The equation of state of the t–J model on the two-leg ladder

Spin-½ electrons move on an infinite one-dimensional lattice with sites A and B in each cell, and the operators c are projected so that no site is doubly occupied. Each cell's bonds, with the far end's cell offset in brackets, are of two types:
  α (legs): A–A(1), B–B(1), with t = 1, J = 0.2
  β (rungs): A–B, with t = 1.5, J = 0.45
Each site has three bonds.

  H = Σ_bonds [−t T_ij + J(S_i·S_j − (1/4) n_i n_j)],

with T_ij = Σ_σ (c†_iσ c_jσ + h.c.), n_i = n_i↑ + n_i↓ and S_i the spin at i. Let e(n) be the ground-state energy per site at n electrons per site. What do bounds on it prove about the chemical potential, the charge gap at n = 1/2 and phase separation?

Bounds are rounded outwards (lower ones down, upper ones up), the lines' intercepts down and trial values Φ up. Percentages come from the printed numbers.

Lower bounds come from Anderson's argument. In a symmetry-averaged state equivalent terms have equal means, so one cell of H − μ Σ n_i has the same mean as any cluster operator h with the same total coefficient for each type of term. That mean is at least the lowest level of h over all particle numbers. All sites are equivalent. The coefficients are optimized on the sites A0 B0 A1 B1 A2, and then on A0 B0 A1 B1 A2 B2 A3 B3 A4 B4, there with T_ij and S_i·S_j allowed on further pairs, in 6 s a point. Sites are named by position, so B1 is site B of cell 1. Upper bounds are from matrix-product states of bond dimension up to 56. The gap between the two is given relative to the energy that the upper bound gains over uncorrelated sites, filled at random.

At n = 1/2, with sites numbered from 1 as listed, the coefficients on five sites, at μ = 0.02, round to
  h = −0.77 T_13 − 0.56 T_24 − 0.67 T_35 − 0.2 T_12 − 1.3 T_34 − 0.4 S_1·S_3 + 0.25 S_2·S_4 + 0.55 S_3·S_5 − 0.24 S_1·S_2 + 0.69 S_3·S_4 − 0.09 n_1 n_3 − 0.45 n_2 n_4 + 0.44 n_3 n_5 + 0.0975 n_1 n_2 − 0.21 n_3 n_4 − 0.38 n_1 + 0.01 n_2 + 0.03 n_3 + 0.47 n_4 − 0.17 n_5.
With 0, 1, 2, … electrons the lowest levels are about 0.00, −1.67, −2.298, −2.299, −2.265, −1.10. The proved minimum gives e ≥ [−2.2994 + 0.02]/2 = −1.1397. A separate certificate, not shown, has less rounded coefficients, and its own minimum over all particle numbers gives −1.1392.

The table's other lower bounds, including all those on 10 sites, come from separate certificates that are not shown. Unless stated otherwise, what follows uses the better lower bound in each row. Each certificate holds at every density, as a line of slope μ below e(n).
n | lower bound, 5 sites | lower bound, 10 sites | upper bound | uncorrelated sites | gap | the better bound's line
1/6 | −0.5834 | −0.5521 | −0.5373 | −0.0030 | 2.8% | −0.0601 − 2.952n
1/4 | −0.8125 | −0.7601 | −0.7399 | −0.0066 | 2.8% | −0.2326 − 2.11n
1/3 | −0.9886 | −0.9101 | −0.8863 | −0.0118 | 2.7% | −0.4325 − 1.433n
3/8 | −1.0713 | −0.9661 | −0.9383 | −0.0149 | 3.0% | −0.4948 − 1.257n
1/2 | −1.1392 | −1.0376 | −1.0154 | −0.0266 | 2.2% | −1.0121 − 0.051n
2/3 | −1.0008 | −0.9181 | −0.8945 | −0.0472 | 2.8% | −1.7675 + 1.274n
3/4 | −0.8511 | −0.7965 | −0.7767 | −0.0598 | 2.8% | −2.0303 + 1.645n
5/6 | −0.6858 | −0.6434 | −0.6304 | −0.0738 | 2.3% | −2.3468 + 2.044n
7/8 | −0.5925 | −0.5581 | −0.5499 | −0.0813 | 1.7% | −2.3545 + 2.053n
Exactly, e(0) = 0.

Since e is convex, its slopes on either side of n lie between those of any chords to a lower and a higher density. The best chords give:
  n = 1/6: μ ≥ (−0.5521 − 0)/(1/6) ≥ −3.32 and μ ≤ (−0.7399 + 0.5521)/(1/12) ≤ −2.25
  n = 1/4: μ ≥ (−0.7601 + 0.5373)/(1/12) ≥ −2.68 and μ ≤ (−0.8863 + 0.7601)/(1/12) ≤ −1.51
  n = 1/3: μ ≥ (−0.9101 + 0.7399)/(1/12) ≥ −2.05 and μ ≤ (−0.9383 + 0.9101)/(1/24) ≤ −0.67
  n = 3/8: μ ≥ (−0.9661 + 0.7399)/0.125 ≥ −1.81 and μ ≤ (−1.0154 + 0.9661)/0.125 ≤ −0.39
  n = 1/2: μ ≥ (−1.0376 + 0.9383)/0.125 ≥ −0.80 and μ ≤ (−0.8945 + 1.0376)/(1/6) ≤ 0.86
  n = 2/3: μ ≥ (−0.9181 + 1.0154)/(1/6) ≥ 0.58 and μ ≤ (−0.7767 + 0.9181)/(1/12) ≤ 1.70
  n = 3/4: μ ≥ (−0.7965 + 0.8945)/(1/12) ≥ 1.17 and μ ≤ (−0.5499 + 0.7965)/0.125 ≤ 1.98
  n = 5/6: μ ≥ (−0.6434 + 0.7767)/(1/12) ≥ 1.59 and μ ≤ (−0.5499 + 0.6434)/(1/24) ≤ 2.25
  n = 7/8: μ ≥ (−0.5581 + 0.7767)/0.125 ≥ 1.74
The charge gap at n = 1/2, the jump of the slope, is at most 0.86 + 0.80 = 1.66. Chords cannot show that it is positive.

If two densities coexist, e is linear between them. That rules out these pairs, and any that enclose them:
  0 and 1/4: mixed with weights 1/3 and 2/3, they have energy at least −0.5068, but e(1/6) ≤ −0.5373;
  1/6 and 1/3: mixed with weights 1/2 and 1/2, they have energy at least −0.7311, but e(1/4) ≤ −0.7399;
  1/4 and 1/2: mixed with weights 1/2 and 1/2, they have energy at least −0.8989, but e(3/8) ≤ −0.9383;
  3/8 and 2/3: mixed with weights 4/7 and 3/7, they have energy at least −0.9456, but e(1/2) ≤ −1.0154;
  1/2 and 3/4: mixed with weights 1/3 and 2/3, they have energy at least −0.8769, but e(2/3) ≤ −0.8945;
  2/3 and 7/8: mixed with weights 3/5 and 2/5, they have energy at least −0.7741, but e(3/4) ≤ −0.7767.

At a given μ the density minimizes e − μn. A line a + sn and a trial value Φ of e − μn then require a + (s − μ)n ≤ Φ.
  At μ = −2 the state with n = 1/4 reaches −0.2399, so n ≥ (−0.2399 + 0.0601)/(−2.952 + 2) ≥ 0.18 and n ≤ (−0.2399 + 0.4325)/(−1.433 + 2) ≤ 0.34.
  At μ = −1 the state with n = 3/8 reaches −0.5633, so n ≥ (−0.5633 + 0.4325)/(−1.433 + 1) ≥ 0.30 and n ≤ (−0.5633 + 1.0121)/(−0.051 + 1) ≤ 0.48.
  At μ = 0 the state with n = 1/2 reaches −1.0154, so n ≥ (−1.0154 + 0.4948)/(−1.257) ≥ 0.41 and n ≤ (−1.0154 + 1.7675)/1.274 ≤ 0.60.
  At μ = 1 the state with n = 2/3 reaches −1.5611, so n ≥ (−1.5611 + 1.0121)/(−0.051 − 1) ≥ 0.52 and n ≤ (−1.5611 + 2.0303)/(1.645 − 1) ≤ 0.73.